Thermal correlation of the spin-½ transverse-field Ising ferromagnet on the quartz net with two types of bond at T = 5

The infinite quartz net has sites A, B and C in each cell (x,y,z). With a bare letter meaning cell 0, the bonds of type 1 are the translates of A–B, A–B(−1,0,0), A–C(−1,0,−1) and A–C(0,−1,−1); those of type 2 are the translates of B–C and B–C(0,−1,0). Each site has Pauli matrices X, Y, Z, and H is the sum of −XᵢXⱼ over bonds of type 1, −(1/2) XᵢXⱼ over bonds of type 2 and −2 Zᵢ over sites. Bound ⟨X₁X₂⟩, where spin 1 is on A and spin 2 is on B, in any equilibrium state at temperature T = 5 that has all of H's symmetries.

Bounds are rounded outwards (lower ones down, upper ones up), unless marked "about". Gaps come from the printed numbers.

In equilibrium no local operator a can lower the free energy, which gives the energy–entropy balance ⟨a†[H,a]⟩/T ≥ ⟨a†a⟩ ln(⟨a†a⟩/⟨aa†⟩). The right side is convex, and so at least its tangent (1 + t)⟨a†a⟩ − c⟨aa†⟩ whenever c ≥ eᵗ.

Number the nearby sites 3 = B(−1,0,0), 4 = C(−1,0,−1), 5 = C(0,−1,−1), 6 = A(1,0,0), 7 = C, 8 = C(0,−1,0). Then [H, X₁] = −4iY₁ and [H, Z₁] = 2iY₁X₂ + 2iY₁X₃ + 2iY₁X₄ + 2iY₁X₅, and so on. Symmetry, with complex conjugation, reduces the averages needed below to m₁ = ⟨X₁X₂⟩, m₂ = ⟨Z₂⟩, m₃ = ⟨Z₁⟩, m₄ = ⟨X₂X₇⟩, m₅ = ⟨X₁X₆⟩, m₆ = ⟨X₁X₇⟩ and m₇ = ⟨X₁X₈⟩. Each inequality is scaled to whole numbers.

For a lower bound:
a = Z₁ has ⟨a†a⟩ = 1, ⟨aa†⟩ = 1 and ⟨a†[H,a]⟩ = 8m₁, and with t = 0, c = 1 gives m₁ ≥ 0.
So m₁ ≥ 0.

For an upper bound:
a = Z₂ + iX₁Y₂ has ⟨a†a⟩ = 2 + 2m₁, ⟨aa†⟩ = 2 − 2m₁ and ⟨a†[H,a]⟩ = 4 + 8m₁ + 4m₂ + 4m₃ + 4m₄ + 4m₅ + 2m₆ + 2m₇, and with t = 3/2, c = 9/2 gives 12 − 31m₁ + 2m₂ + 2m₃ + 2m₄ + 2m₅ + m₆ + m₇ ≥ 0.
As no m exceeds 1 in size, m₁ ≤ 22/31, about 0.710.

Imposing this for every a on k connected sites, at 12 equally spaced t up to ±1.375, with stationarity and positive density matrices on k + 1 sites, is a semidefinite program. Gaps are relative to the last interval's midpoint, 0.211.
k | shapes of k sites | unknown averages | m₁ ≥ | m₁ ≤ | gap | time
1 | 2 | 8 | −0.003 | 0.982 | 467% | 0.1 s
2 | 2 | 68 | 0.072 | 0.441 | 175% | 0.2 s
3 | 7 | 680 | 0.119 | 0.302 | 87% | 12 s

At k = 3, the range is [−0.820, 0.820] without the balance inequalities, [0.115, 0.707] with only the negative t, [0.098, 0.309] with only the positive t, and [0.110, 0.317] with four t up to ±1.125. Leaving out stationarity gives [0.099, 0.331]. At other temperatures, with the t spaced to suit, it is [0.045, 0.056] at T = 20, [0.079, 0.125] at T = 10, [0.146, 0.583] at T = 5/2 and [0.148, 0.687] at T = 5/4.